Spin conditions in density-matrix bounds: the maleimide radical anion (C₄H₃NO₂⁻), (9e, 7o)

The model geometry is planar C2v, with these bond lengths in Å: C1–O1, C4–O2 1.25; C1–C2, C3–C4 1.42; C1–N, C4–N 1.39; C2–C3 1.38; C2–H1, C3–H2 1.08; N–H3 1.01. Angles: C4–N–C1 112°, O1–C1–N 123°, H1–C2–C1 124°. H is the Coulomb Hamiltonian of 9 electrons in the 7 natural orbitals of a ²A₂ CASSCF/6-31G solution, with 21 inner orbitals (12 a₁, 9 b₂) kept full. This finite model is defined by its integrals in double precision, and its lower bounds say nothing about the continuum.

Orbitals (C2v labels; main atomic weights):
1 (b₁): π(C–N); N 2p 66%, C1/C4 2p 29%
2 (b₁): π(C2–C3); C2/C3 2p 83%, N 2p 13%
3 (a₂): π(C–O); O 2p 56%, C1/C4 2p 40%
4 (b₁): mixed π; O 2p 79%, C1/C4 2p 9%
5 (a₂): mixed π; C2/C3 2p 47%, O 2p 31%
6 (b₁): π*(C–O, C–C, C–N); C1/C4 2p 54%, O 2p 19%
7 (a₂): π*(C–O, C–C); C2/C3 2p 43%, C1/C4 2p 36%

The determinant Φ with occupations |2222100⟩ and unpaired spins up lies at −357.2398 hartree. E is H's lowest doublet eigenvalue, in millihartree (mEh) from there, and −E will be called the correlation energy. How much does each way of imposing the spin tighten the lower bound, and can the bounds order the doublet and the quartet of this H?

Energy bounds are rounded outwards (lower ones down, upper ones up). The gaps and percentages that follow come from the printed numbers.

⟨H⟩ is linear in the one- and two-electron density matrices (the moments), so its minimum under conditions that every state obeys is a lower bound, here certified in interval arithmetic. The minimizing moments are called the optimum. With annihilators a, occupations n = a†a and their total N, ⟨B†B⟩ ≥ 0 for any linear combination B of monomials aa (D), a†a† (Q) or a†a (G). For aaa (T1) or a†aa (T2), the three-electron terms cancel in ⟨B†B + BB†⟩ ≥ 0. T2′ is ⟨B†B + CC†⟩ ≥ 0, where C is of type a†aa and B adds single annihilators to it.

Full CI (242 ²A₂ functions) gives a state Ψ with the leading weights |2222100⟩ 0.939, |2221110⟩ 0.0087, |2211111⟩ 0.0077, |2211210⟩ 0.0057, |2022201⟩ 0.0048, |2220120⟩ 0.0048 and occupations 1.995, 1.980, 1.968, 1.953, 1.012, 0.049, 0.043. Ψ proves E ≤ −59.313 and is numerically exact, so a lower bound's gap to that is its own slack. The lowest quartet (⁴A₂, led by |2221110⟩ 0.740, |2212101⟩ 0.155) is at most 287.327 and the lowest sextet (⁶B₁, led by |2121111⟩ 0.874, |1122111⟩ 0.062) is at most 610.3.

With only ⟨X(N − 9)⟩ = 0, for X = 1 or a†a, every spin is admitted. ⟨X(S_z − 1/2)⟩ = 0 admits every S ≥ 1/2. ⟨S²⟩ = 3/4 can also be put on spin-averaged moments. One can also fix ⟨S²⟩ together with any S_z of the doublet. In the top component, S_z = 1/2, which is Ψ's and has 5 ↑ and 4 ↓ electrons, ⟨S₋S₊⟩ = 3/4 − 1/2×3/2 = 0, so ⟨XS₊⟩ = 0 as well.

Lower bounds on E, with gaps over the correlation energy (– was not run):
imposed | moments | DQG | DQG+T1 | DQG+T1+T2′ | seconds | ⟨S²⟩ at DQG
no spin | 353 | −75.76 (28%) | −67.60 (14%) | −59.745 (0.73%) | 0.3/0.6/3.6 | 0.64
S², averaged | 353 | −73.15 (23%) | −66.07 (11%) | −59.745 (0.73%) | 0.3/0.5/3.4 | 0.75
S_z = 1/2 alone | 903 | −64.58 (8.9%) | −61.131 (3.1%) | – | 1.1/2.4 | 0.75
S², S_z = 1/2, S₊ | 903 | −64.40 (8.6%) | −61.088 (3.0%) | −59.379 (0.11%) | 1.2/2.5/17 | 0.75

The top component closes 63% of the averaged DQG gap.

With S_z = 1/2 alone, the DQG optimum breaks ⟨XS₊⟩ = 0 for X = a†₅↓a₅↑.
term of XS₊ | Ψ | that optimum
a†₁↑a†₅↓a₅↑a₁↓ | 0.000 | 0.000
a†₂↑a†₅↓a₅↑a₂↓ | 0.000 | 0.000
a†₃↑a†₅↓a₅↑a₃↓ | −0.001 | −0.001
a†₄↑a†₅↓a₅↑a₄↓ | −0.003 | −0.004
n₅↓ − n₅↑n₅↓ | 0.009 | 0.015
a†₅↓a†₆↑a₆↓a₅↑ | −0.003 | −0.003
a†₅↓a†₇↑a₇↓a₅↑ | −0.001 | −0.002
sum | 0.001 (0 before rounding) | 0.005

Even in the top component, the DQG optimum violates T1, for example on orbitals 2 [π(C2–C3)], 5 [mixed π], 6 [π*(C–O, C–C, C–N)] and 7 [π*(C–O, C–C)]. Take B₁ = a₇↓a₆↓a₂↓ and B₂ = a₆↓a₅↓a₂↓ (braces are anticommutators).
rounded mean of | Ψ | DQG
{B₁†, B₁} = n₂↓n₆↓n₇↓ + (1−n₂↓)(1−n₆↓)(1−n₇↓) = 1 − n₂↓ − n₆↓ − n₇↓ + n₂↓n₆↓ + n₂↓n₇↓ + n₆↓n₇↓ | 0.0054 | 0.0072
{B₂†, B₂} = n₂↓n₅↓n₆↓ + (1−n₂↓)(1−n₅↓)(1−n₆↓) | 0.0028 | 0.0014
{B₁†, B₂} = −[n₂↓n₆↓ − (1−n₂↓)(1−n₆↓)]a†₇↓a₅↓ = (1 − n₂↓ − n₆↓)a†₇↓a₅↓ | 0.0035 | 0.0046
In the last column the cross term's size exceeds the Cauchy–Schwarz limit √(0.0072×0.0014) = 0.0032. For B = B₁ − 2B₂, ⟨B†B + BB†⟩ = 0.0072 + 4×0.0014 − 4×0.0046 = −0.0056, against 0.0026 in Ψ. Alone, this 2×2 block gains next to nothing.

There too, the DQG optimum violates T2, for example on orbitals 2 [π(C2–C3)], 5 [mixed π], 6 [π*(C–O, C–C, C–N)] and 7 [π*(C–O, C–C)]. Take B₁ = a†₂↑a₇↑a₆↓ and B₂ = a†₂↑a₅↑a₂↓.
rounded mean of | Ψ | DQG
{B₁†, B₁} = (1−n₂↑)n₆↓n₇↑ + n₂↑(1−n₆↓)(1−n₇↑) = n₂↑ − n₂↑n₆↓ − n₂↑n₇↑ + n₆↓n₇↑ | 0.9595 | 0.9630
{B₂†, B₂} = (1−n₂↑)n₂↓n₅↑ + n₂↑(1−n₂↓)(1−n₅↑) | 0.0024 | 0.0021
{B₁†, B₂} = [(1−n₂↑) + n₂↑]a†₆↓a†₇↑a₅↑a₂↓ = a†₆↓a†₇↑a₅↑a₂↓ | −0.0329 | −0.0519
In the last column the cross term's size exceeds the Cauchy–Schwarz limit √(0.9630×0.0021) = 0.0450. For B = B₁ + 15B₂, ⟨B†B + BB†⟩ = 0.9630 + 225×0.0021 − 30×0.0519 = −0.1215, against 0.5125 in Ψ. Alone, this 2×2 block gains next to nothing.

With averaged moments, the DQG optimum violates T1, for example on orbitals 2 [π(C2–C3)], 3 [π(C–O)], 4 [mixed π], 6 [π*(C–O, C–C, C–N)] and 7 [π*(C–O, C–C)]. Take B₁ = a₆↓a₄↑a₂↑, B₂ = a₇↓a₄↑a₃↑ and B₃ = a₇↓a₃↑a₂↑.
rounded mean of | averaged Ψ | DQG
{B₁†, B₁} = n₂↑n₄↑n₆↓ + (1−n₂↑)(1−n₄↑)(1−n₆↓) = 1 − n₂↑ − n₄↑ − n₆↓ + n₂↑n₄↑ + n₂↑n₆↓ + n₄↑n₆↓ | 0.0120 | 0.0115
{B₂†, B₂} = n₃↑n₄↑n₇↓ + (1−n₃↑)(1−n₄↑)(1−n₇↓) | 0.0085 | 0.0049
{B₃†, B₃} = n₂↑n₃↑n₇↓ + (1−n₂↑)(1−n₃↑)(1−n₇↓) | 0.0096 | 0.0030
{B₁†, B₂} = [n₄↑ + (1−n₄↑)]a†₂↑a†₆↓a₇↓a₃↑ = a†₂↑a†₆↓a₇↓a₃↑ | 0.0011 | 0.0028
{B₁†, B₃} = [n₂↑ + (1−n₂↑)]a†₄↑a†₆↓a₇↓a₃↑ = a†₄↑a†₆↓a₇↓a₃↑ | 0.0062 | 0.0055
{B₂†, B₃} = −[n₃↑n₇↓ − (1−n₃↑)(1−n₇↓)]a†₄↑a₂↑ = (1 − n₃↑ − n₇↓)a†₄↑a₂↑ | −0.0012 | −0.0043
For B = B₁ − B₂ − B₃, the last column gives ⟨B†B + BB†⟩ = 0.0115 + 0.0049 + 0.0030 − 2×0.0028 − 2×0.0055 − 2×0.0043 = −0.0058, against 0.0131 in the averaged Ψ.

The quartet is bounded with averaged moments and ⟨S²⟩ = 15/4. With the top component's bounds and the two trial energies, that encloses its height above the doublet.
conditions | quartet ≥ | at least | at most
DQG | 173.7 | 173.7 − (−59.313) = 233.013 | 287.327 − (−64.40) = 351.727
DQG+T1 | 181.9 | 181.9 − (−59.313) = 241.213 | 287.327 − (−61.088) = 348.415
DQG+T1+T2′ | 187.7 | 187.7 − (−59.313) = 247.013 | 287.327 − (−59.379) = 346.706
DQG proves that the doublet is the lower of the two in these orbitals, and the last rung pins the splitting to a width of 99.693, or 29% of the trial energies' difference.